A two-dimensional donor in a disc with a harmonic potential: local-energy bounds

In effective atomic units, H = −½∇² − 2/r + 0.125r² acts in the 2D continuum region r < 3, with ψ = 0 at r = 3. States go as e^(imφ). Bound E, the second level with m = 1, from both sides. Levels are counted within that sector.

Bounds, including intermediate ones, are rounded outwards (lower ones down, upper ones up). Gaps and shortfalls come from the printed numbers.

The term 0.125r² is at least 0. Removing the wall at r = 3 lowers every level, to the Coulomb level n = 1 + 3/2 = 5/2, so E ≥ −2²/(2·2.5²) = −0.3200. A share 0.57 of the kinetic energy holds −2/r above its level n = 3/2, −(8/9)/0.57. The other 0.43 sees the empty cavity, whose second level exceeds 2.734, so E ≥ 0.43·2.734 − (8/9)/0.57 ≥ −0.3839. The tangent 2/r ≤ (15/32)/r² + 32/15 turns the empty cavity's Bessel order 1 into 1/4. That function's second positive zero exceeds 5.906, so E ≥ 5.906²/18 − 32/15 ≥ −0.1956.

Put r = 3x and write the radial function as r f(x). On 0 < x < 1,
  Hf = [−4x f″ − 12f′ − (48 − 81x³)f]/(72x).
The boundary condition is f(1) = 0. Any such f with one simple node and a bounded local energy e = Hf/f is the second eigenfunction of H − e, with eigenvalue 0, so E lies between the extremes of e. The node is put at x = 5/12. For e to stay finite, f needs f′(0) = −4f(0) (the cusp), f″(1) = −3f′(1) and f″(5/12) = −(36/5)f′(5/12).

The simplest choice is f = 381625 − 1526500x + 1229775x² + 1377996x³ − 2297520x⁴ + 834624x⁵ = (1 − x)(5 − 12x)(76325 − 45795x − 92928x² + 69552x³). Then e = (753760 − 586304x + 315981x² − 412155x³ − 836352x⁴ + 625968x⁵)/(610600 − 366360x − 743424x² + 556416x³), which is least at x = 1 and greatest near x = 0.61, so −2.44 ≤ E ≤ 1.51.

Degree 6 allows:
  f = (1 − x)(5 − 12x)(1525 − 915x − 2571x² + 3201x³ − 1044x⁴) = 7625 − 30500x + 21000x² + 48732x³ − 90489x⁴ + 56160x⁵ − 12528x⁶,
  f′ = −30500 + 42000x + 146196x² − 361956x³ + 280800x⁴ − 75168x⁵,
  f″ = 42000 + 292392x − 1085868x² + 1123200x³ − 375840x⁴,
  72x·Hf = 792000x − 3931920x² + 6965433x³ − 5989428x⁴ + 1410696x⁵ + 4548636x⁶ − 7329609x⁷ + 4548960x⁸ − 1014768x⁹,
  e = (17600 − 27536x + 18925x² − 2667x³ − 23139x⁴ + 28809x⁵ − 9396x⁶)/(12200 − 7320x − 20568x² + 25608x³ − 8352x⁴).
Expand both polynomials in x^j(1 − x)^(6 − j):
j | numerator | denominator | ratio
0 | 17600 | 12200 | 1.443
1 | 78064 | 65880 | 1.185
2 | 145245 | 125832 | 1.154
3 | 149673 | 114136 | 1.311
4 | 71050 | 54864 | 1.295
5 | 18150 | 14448 | 1.256
6 | 2596 | 1568 | 1.656
The denominators are positive, so f has no other zero and e is a weighted mean of the ratios. Rows 2 and 6 prove 1.154 ≤ E ≤ 1.656.

Degree 8 does better:
  f = (1 − x)(5 − 12x)(1575 − 945x − 2043x² + 988x³ + 2208x⁴ − 2127x⁵ + 540x⁶) = 7875 − 31500x + 24750x² + 28331x³ − 30272x⁴ − 36315x⁵ + 65355x⁶ − 34704x⁷ + 6480x⁸,
  f′ = −31500 + 49500x + 84993x² − 121088x³ − 181575x⁴ + 392130x⁵ − 242928x⁶ + 51840x⁷,
  f″ = 49500 + 169986x − 363264x² − 726300x³ + 1960650x⁴ − 1457568x⁵ + 362880x⁶,
  72x·Hf = 720000x − 2887860x² + 2184099x³ + 3985656x⁴ − 8800290x⁵ + 7903179x⁶ − 2859840x⁷ − 3252555x⁸ + 5293755x⁹ − 2811024x¹⁰ + 524880x¹¹,
  e = (48000 − 29324x − 69295x² + 100485x³ − 78729x⁴ + 18036x⁵ + 59616x⁶ − 57429x⁷ + 14580x⁸)/(37800 − 22680x − 49032x² + 23712x³ + 52992x⁴ − 51048x⁵ + 12960x⁶).
Expand both polynomials in x^j(1 − x)^(8 − j):
j | numerator | denominator | ratio
0 | 48000 | 37800 | 1.2698
1 | 354676 | 279720 | 1.2680
2 | 1069437 | 850608 | 1.2573
3 | 1756911 | 1370040 | 1.2824
4 | 1717931 | 1288272 | 1.3335
5 | 983730 | 740400 | 1.3286
6 | 334971 | 261528 | 1.2808
7 | 66382 | 52752 | 1.2584
8 | 5940 | 4704 | 1.2628
Rows 2 and 4, rounded outwards, prove 1.2572 ≤ E ≤ 1.3336. Subdivision sharpens that to 1.2623 ≤ E ≤ 1.3050, with e least near x = 0.98.

The next level in the sector is Δ ≈ 2.80 higher. Polynomials that share a numerical solution's node, near x = 0.4154, are fitted to flatten e about its energy. Checked exactly, they give:
degree | lower | upper | gap/Δ | seconds
7 | 1.21 | 1.36 | 0.054 | 0.01
9 | 1.2867 | 1.2906 | 0.0014 | 0.02
11 | 1.28847 | 1.28860 | 4.6e-5 | 0.03
13 | 1.2885389 | 1.2885416 | 9.6e-7 | 0.03

At E ≈ 1.28854 the eigenfunction's series begins 1 − 4x + 3.10x² + 3.70x³ − 4.01x⁴ − 3.40x⁵, and f/7875 begins 1 − 4x + 3.14x² + 3.60x³ − 3.84x⁴ − 4.61x⁵. The printed f of degree 8 has ⟨r⟩ ≈ 1.611, against 1.615 for the eigenfunction (both uncertified). Its bounds are 0.015 Δ apart, while its mean energy is only 1.5e-5 Δ below E (from unrounded values). With the node held at 5/12, the fit of degree 13 gives only 1.266 ≤ E ≤ 1.300, a gap of 0.012 Δ. The comparison bounds fall short of the best upper bound by 0.57 Δ (free atom), 0.60 Δ (shared kinetic energy) and 0.53 Δ (inverse-square tangent).

Local-energy bounds on the same level as the outer wall moves:
outer wall's r | lower | upper
2.1 | 3.1675 | 3.1676
2.7 | 1.6545 | 1.6546
3 | 1.2885 | 1.2886
3.9 | 0.8443 | 0.8444